The order of the low levels of LiHeH⁴⁺ (triangle with sides R and 3R/2 at 60°, R = 1.25 bohr)

Two electrons move in the continuum around fixed nuclei: Li is a distance R from He and H is 3R/2 from it, at an angle of 60°, where R = 1.25. In atomic units Ĥ = h₁ + h₂ + 1/r₁₂, with h = −∇²/2 − 3/r_Li − 2/r_He − 1/r_H. Energies omit the nuclear repulsion, 6/1.25 + 3/1.6536 + 2/1.875 ≈ 7.681. The point group is Cs, with Li at (0.54, 0, 0), He at (−0.54, −0.63, 0) and H at (−0.54, 1.25, 0). Levels are numbered 1¹A′, 2¹A′, … in each sector. How much of their order can be proved?

Bounds are rounded outwards (lower ones down, upper ones up). Gaps come from the printed numbers.

The states of h below −1.46 are counted by the eigenvalues above 1 of its Birman–Schwinger kernel. Expanding that in 1518 Sturmians, with a bound on the rest, shows that eigenvalue number 14 is at most 0.957, so there are only 13: 9×a′ + 4×a″. Gaussian orbitals |i⟩ approximate those, and 6×a′ + 3×a″ more allow for correlation. Bounds on their residuals prove h ≥ Σ eᵢ|i⟩⟨i| − 1.46(1 − P), where P projects on all 22. These are the main ones used below, with their radius about the centre of charge, their mean inverse distance from each kind of centre (which shows where they sit) and their e:

orbital | √⟨r²⟩ | ⟨1/r_Li⟩ | ⟨1/r_He⟩ | ⟨1/r_H⟩ | e
1a′ | 0.748 | 2.88 | 0.92 | 0.61 | −6.790
2a′ | 1.05 | 1.09 | 2.09 | 0.56 | −4.576
3a′ | 1.37 | 0.84 | 0.71 | 1.17 | −3.328
1a″ | 1.39 | 0.90 | 0.76 | 0.56 | −2.958
4a′ | 1.9 | 0.86 | 0.59 | 0.50 | −2.551

Without repulsion a configuration has its bare energy, the sum of its e. A state with an electron outside P is only known to lie above −6.790 − 1.46 = −8.250, a ceiling on every bound from these orbitals. Bazley's projection restores part of the repulsion: by Cauchy–Schwarz, 1/r₁₂ is at least the operator that is (Q r₁₂ Q)⁻¹ on a set Q of configurations and 0 elsewhere, so that replacement lowers every level. Here Q holds all 484 products, and the true Ĥ in the same space gives upper bounds (16 s). Each gap is relative to the level's distance below the one-electron ion at −6.788.

level | leading configuration (uncertified) | its bare energy | lower | upper | gap
1¹A′ | (1a′)² 94% | −6.790 − 6.790 = −13.580 | −12.085 | −11.957 | 2.5%
1³A′ | 1a′ 2a′ over 99% | −6.790 − 4.576 = −11.366 | −10.592 | −10.576 | 0.42%
2¹A′ | 1a′ 2a′ 93% | −6.790 − 4.576 = −11.366 | −10.329 | −10.241 | 2.5%
2³A′ | 1a′ 3a′ 98% | −6.790 − 3.328 = −10.118 | −9.421 | −9.404 | 0.65%
3¹A′ | 1a′ 3a′ 95% | −6.790 − 3.328 = −10.118 | −9.347 | −9.312 | 1.4%
1³A″ | 1a′ 1a″ 97% | −6.790 − 2.958 = −9.748 | −9.010 | −8.991 | 0.86%
1¹A″ | 1a′ 1a″ 94% | −6.790 − 2.958 = −9.748 | −8.930 | −8.891 | 1.9%
3³A′ | 1a′ 4a′ 97% | −6.790 − 2.551 = −9.341 | −8.704 | −8.674 | 1.6%
4¹A′ | 1a′ 4a′ 92% | −6.790 − 2.551 = −9.341 | −8.639 | −8.571 | 3.8%

The same calculation puts every other level at −8.357 or above, so exactly 5·1 + 4·3 = 17 states lie lower, counting each level's spin and spatial degeneracy. The proved order is 1¹A′ < 1³A′ < 2¹A′ < 2³A′ < 3¹A′ < 1³A″ < 1¹A″ < 3³A′ < 4¹A′.

Separate Temple–Lehmann bounds with correlated Gaussians narrow 1¹A′ to [−11.9670423, −11.9669877], 1³A′ to [−10.577975, −10.577846] and 1³A″ to [−8.994892, −8.994145].

Where one configuration makes up at least half of both a triplet and a singlet of the same symmetry, the best of these enclosures test Hund's rule. The means are those of the pure configuration in each spin:

configuration | levels | ⟨r₁₂⟩ | ⟨1/r₁₂⟩ | singlet − triplet | lower level
1a′ 2a′ | 1³A′, 2¹A′ | 1.41, 1.20 | 0.804, 1.15 | [0.248846, 0.336975] | triplet
1a′ 3a′ | 2³A′, 3¹A′ | 1.56, 1.46 | 0.744, 0.878 | [0.057, 0.109] | triplet
1a′ 1a″ | 1³A″, 1¹A″ | 1.48, 1.36 | 0.794, 0.950 | [0.064145, 0.103892] | triplet
1a′ 4a′ | 3³A′, 4¹A′ | 1.72, 1.66 | 0.688, 0.831 | [0.035, 0.133] | triplet